OHe⁹⁺ at a bond length of 2, lowest π state: a two-sided bound from Temple's inequality, and the terms that raise the lower bound

An electron moves around two fixed nuclei on the z axis: A, of charge 8, at z = −1, and B, of charge 2, at z = 1. Its distances are a from A and b from B. E is the lowest level with angular momentum 1 about the z axis. In atomic units, without the constant Coulomb energy between A and B,
  H = −∇²/2 + V, with V = −8/a − 2/b.
The task is to bound E from both sides, without a basis set. Proved bounds are rounded outwards at each step, starting from unrounded values. The window and the final percentages come from the printed energies, and a number after “at most” is rounded up.

The configurations are |a − b| ≤ 2 ≤ a + b. Let c = (a² + b² − 4)/(2ab), the cosine of the angle between the directions to A and B. The lowest state is unique and has no nodes beyond those that its symmetry forces, so it is χ times a function of a and b, where χ = x + iy. As ∇²χ = 0, ∇²(χf) = χΔf, where Δf = ∇²f + 2∇χ·∇f/χ. Then
  |∇a|² = 1, |∇b|² = 1, ∇a·∇b = c, Δa = 4/a, Δb = 4/b.

Let E₁ be the next level among states of this form, or the start of their continuum if there is none. On these states (H − E)(H − E₁) ≥ 0, as no level lies between. For a trial state with mean ⟨H⟩ < E₁ and variance σ² = ⟨H²⟩ − ⟨H⟩², that gives
  ⟨H⟩ − σ²/(E₁ − ⟨H⟩) ≤ E ≤ ⟨H⟩ (Temple's inequality).
E₁ may be replaced by a proved lower bound that is still above ⟨H⟩, but not by a variational estimate, which is too high. So first bound E₁ from below.

Give the nuclei shares κ₁ and κ₂ of the kinetic energy, with κ₁ + κ₂ = 1. The two parts are hydrogen-like, with levels −32/(κ₁n²) and −2/(κ₂n²) for n ≥ 2. At the best split, these add up to −(8/n₁ + 2/n₂)²/2. By Weyl's inequality, n₁ = n₂ = 2 bounds the lowest level, and n₁ = 3, n₂ = 2 the second. This proves E₁ ≥ −121/18 ≥ −6.73.

That argument ignores how much the two nuclei's lowest orbitals overlap. The Birman–Schwinger principle uses it. Let T = (k² − ∇²)/2. The eigenvalues of T⁻¹(1/a) are 1/(kn) for n ≥ 2, and the largest belongs to the Sturmian χ exp(−ka). So in the inner product ⟨f|T|g⟩,
  kT⁻¹(8/a + 2/b) ≤ 10/3 + (8Π₁ + 2Π₂)/6,
where Π₁ and Π₂ project on the two nuclei's Sturmians. Their overlap is O = (1 + w + w²/3) exp(−w), with w = 2k, so the second largest eigenvalue of 8Π₁ + 2Π₂ is Λ = 5 − √(9 + 16O²). At most one level lies below −k²/2 if 10/3 + Λ/6 ≤ k. Iterate, working from unrounded values and rounding k up:
  k | O | Λ | 10/3 + Λ/6
  3.67 | 0.0171 | 1.9992 | 3.6665
The condition holds at k = 3.67, which proves E₁ ≥ −6.74.

The better of these is E₁ ≥ −6.73. Now take ψ = χP exp(−S). For any function g,
  H(χg exp(−S)) = χ(Wg + ∇S·∇g − Δg/2) exp(−S), with W = V + ΔS/2 − |∇S|²/2.
The variance is the mean square of Hψ/ψ − ⟨H⟩, the deviation of the local energy. Each round shows how much of it lies in a few regions, but chooses its term by scanning a fixed list of 18 terms for P and 3 for S. A constant in a denominator is tried at two values, and the better is used. Terms are ranked by the lower bound that they give. The best term, one of the next four, the one with the lowest ⟨H⟩ and a few drawn at random are shortlisted and optimized more thoroughly, and the best of them is kept. A large variational calculation, which is no part of the proof, is done first to set the regions and the constants, to measure gains and to judge when to stop.
The tables below are only computed. Those of the shortlists use unrounded values, and leave out near-ties with the best. For each state that is kept, P is optimized again after S is rounded, and ⟨H⟩ and σ² are enclosed by quadrature with rigorous error bounds.

Start with S = 3.996a + 0.07b and P = 1. The local energy is
  W = −0.008/a − 1.86/b − 7.986458 − 0.27972c,
so its mean and variance follow from those of its terms, which are shown rounded:
  term | mean | covariances with the terms so far
  1/a | 2.0060 | 1.337
  1/b | 0.491299 | 0.00591, 0.005661
  c | 0.22838 | −0.0898, −0.02808, 0.1812
Then ⟨H⟩ ≈ −8.980205 and σ² ≤ 0.00441. Temple's correction is at most 0.00441/2.25 ≤ 0.00196, which proves −8.98217 ≤ E ≤ −8.98020.

Round 1. Of four regions, which may overlap, those with the most variance are:
  region | probability | share of σ² | mean deviation there
  a < 0.3 | 10% | 13% | 0.004
  a > 1 | 10% | 52% | −0.01
  c < −0.4 | 10% | 39% | within ±0.005
With S = αa + βb, some shortlisted terms for P have these values of ∇S·∇g − Δg/2:
  g = (a − b)²: −4(a − b)/a + 4(a − b)/b + 2(c − 1) + 2α(1 − c)(a − b) + 2β(a − b)(c − 1)
  g = 1/(5 + a + b): 2/(a(5 + a + b)²) + 2/(b(5 + a + b)²) − α(1 + c)/(5 + a + b)² − β(1 + c)/(5 + a + b)² − 2(1 + c)/(5 + a + b)³
  g = b(a − b)²: −2a²/b + 10a + 4b²/a − 14b − 2ac + 4bc + 2αab − 2αb² + βa² − 4βab + 3βb² + αa²c − 4αabc + 3αb²c + 2βabc − 2βb²c
  g = a: −2/a + α + βc
  g = (a + b)³: −6(a + b)²/a − 6(a + b)²/b − 6(1 + c)(a + b) + 3α(1 + c)(a + b)² + 3β(1 + c)(a + b)²
With all the parameters optimized again for each shortlisted term:
  term | its coefficient | ⟨H⟩ | σ² | lower bound
  (a − b)² in P | 0.029 | −8.980680 | 0.00114 | −8.98119
  1/(5 + a + b) in P | −2.3 | −8.980272 | 0.00361 | −8.98188
  b(a − b)² in P | 0.0072 | −8.980604 | 0.00165 | −8.98134
  a in P | no gain (meaning under about 1% of what is left to gain)
  (a + b)³ in P | −0.00092 | −8.980268 | 0.00369 | −8.98191
  (a − b)² in S | −0.024 | −8.980666 | 0.00124 | −8.98122
Keep (a − b)² in P. Rounded, S = 3.91a + 0.154b and P = 1 + 0.028(a − b)².
Then ⟨H⟩ ≈ −8.9806820 and σ² ≤ 0.00115. Temple's correction is at most 0.00115/2.25 ≤ 5.12×10⁻⁴, which proves −8.981194 ≤ E ≤ −8.980681.

Round 2. Of four regions, which may overlap, those with the most variance are:
  region | probability | share of σ² | mean deviation there
  a < 0.3 | 10% | 13% | 0.003
  a > 1 | 10% | 52% | 0.042
  c < −0.4 | 10% | 14% | 0.020
With S = αa + βb, some shortlisted terms for P have these values of ∇S·∇g − Δg/2:
  g = 1/(1 + a): 2/(a(1 + a)²) − α/(1 + a)² − βc/(1 + a)² − 1/(1 + a)³
  g = 1/(a + b): 2/(a(a + b)²) + 2/(b(a + b)²) − α(1 + c)/(a + b)² − β(1 + c)/(a + b)² − 2(1 + c)/(a + b)³
  g = (a − b)⁴: −8(a − b)³/a + 8(a − b)³/b + 12(a − b)²(c − 1) + 4α(1 − c)(a − b)³ + 4β(a − b)³(c − 1)
  g = b²: −5 + 2βb + 2αbc
  g = 1/(1 + a + b): 2/(a(1 + a + b)²) + 2/(b(1 + a + b)²) − α(1 + c)/(1 + a + b)² − β(1 + c)/(1 + a + b)² − 2(1 + c)/(1 + a + b)³
With all the parameters optimized again for each shortlisted term:
  term | its coefficient | ⟨H⟩ | σ² | lower bound
  1/(1 + a) in P | −0.064 | −8.9807754 | 5.10×10⁻⁴ | −8.981002
  1/(a + b) in P | −0.16 | −8.9808122 | 2.02×10⁻⁴ | −8.980902
  (a − b)⁴ in P | −0.00079 | −8.9806934 | 0.00105 | −8.981159
  b² in P | −0.020 | −8.9807688 | 5.50×10⁻⁴ | −8.981013
  1/(1 + a + b) in P | −0.40 | −8.9808136 | 1.89×10⁻⁴ | −8.980898
  b(a − b)² in P | no gain
Keep 1/(1 + a + b) in P. Rounded, S = 3.94a + 0.195b and P = 1 + 0.0264(a − b)² − 0.4/(1 + a + b).
Then ⟨H⟩ ≈ −8.98081307 and σ² ≤ 1.94×10⁻⁴. Temple's correction is at most 1.94×10⁻⁴/2.25 ≤ 8.63×10⁻⁵, which proves −8.9808994 ≤ E ≤ −8.9808130.

Round 3. Of four regions, which may overlap, those with the most variance are:
  region | probability | share of σ² | mean deviation there
  b < 1 | under 0.5% | 47% | −0.30
  a > 1 | 10% | 72% | 0.009
  c < −0.4 | 10% | 35% | −0.008
With S = αa + βb, some shortlisted terms for P have these values of ∇S·∇g − Δg/2:
  g = (a − b)³: −6(a − b)²/a + 6(a − b)²/b + 6(a − b)(c − 1) + 3α(1 − c)(a − b)² + 3β(a − b)²(c − 1)
With all the parameters optimized again for each shortlisted term:
  term | its coefficient | ⟨H⟩ | σ² | lower bound
  (a − b)⁴ in S | 0.00052 | −8.98082270 | 1.19×10⁻⁴ | −8.9808755
  (a − b)³ in P | 0.0033 | −8.98082706 | 8.40×10⁻⁵ | −8.9808644
  1/(1 + a) in P | −0.020 | −8.98081875 | 1.48×10⁻⁴ | −8.9808846
  a in P | −0.090 | −8.98082636 | 8.26×10⁻⁵ | −8.9808630
  (a − b)⁴ in P | −0.00064 | −8.98082404 | 1.09×10⁻⁴ | −8.9808726
  (a − b)² in S | 0.014 | −8.98081902 | 1.44×10⁻⁴ | −8.9808828
Keep a in P, although (a − b)³ in P gives a lower ⟨H⟩. Rounded, S = 3.82a + 0.22b and P = 1 + 0.0325(a − b)² − 0.41/(1 + a + b) − 0.0935a.
Then ⟨H⟩ ≈ −8.98082620 and σ² ≤ 8.33×10⁻⁵. Temple's correction is at most 8.33×10⁻⁵/2.25 ≤ 3.71×10⁻⁵, which proves −8.9808633 ≤ E ≤ −8.9808261.

Round 4. Of four regions, which may overlap, those with the most variance are:
  region | probability | share of σ² | mean deviation there
  b < 1 | under 0.5% | 56% | −0.18
  a > 1 | 10% | 78% | −0.005
  c < −0.4 | 10% | 30% | 0.002
With S = αa + βb, some shortlisted terms for P have these values of ∇S·∇g − Δg/2:
  g = 1/(5 + b)³: 6/(b(5 + b)⁴) − 3β/(5 + b)⁴ − 3αc/(5 + b)⁴ − 6/(5 + b)⁵
With all the parameters optimized again for each shortlisted term:
  term | its coefficient | ⟨H⟩ | σ² | lower bound
  (a − b)³ in P | 0.0019 | −8.98083186 | 4.72×10⁻⁵ | −8.9808528
  b(a − b)² in P | −0.0024 | −8.98083248 | 4.18×10⁻⁵ | −8.9808511
  1/(5 + b)³ in P | −15 | −8.98083145 | 5.25×10⁻⁵ | −8.9808548
  1/(5 + a + b) in P | −2.6 | −8.98083228 | 4.12×10⁻⁵ | −8.9808506
  (a − b)/(a + b) in P | −0.020 | −8.98083055 | 5.71×10⁻⁵ | −8.9808559
Keep 1/(5 + a + b) in P, although b(a − b)² in P gives a lower ⟨H⟩. Rounded, S = 3.79a + 0.28b and P = 1 + 0.0272(a − b)² + 0.003/(1 + a + b) − 0.0974a − 2.8/(5 + a + b).
Then ⟨H⟩ ≈ −8.98083251 and σ² ≤ 4.16×10⁻⁵. Temple's correction is at most 4.16×10⁻⁵/2.25 ≤ 1.85×10⁻⁵, which proves −8.9808511 ≤ E ≤ −8.9808325.
The last table's best bound is within the search's tolerance of the large calculation's E, so stop here.

The window is 1.9×10⁻⁵ wide, at most 2.1×10⁻⁶ of the binding energy below the continuum for this symmetry at 0. The large variational calculation gives E ≈ −8.9808365 and E₁ ≤ −4.72 (computed). So 78% of the window lies below E, and a better bound on E₁ could cut Temple's correction by at most 48%.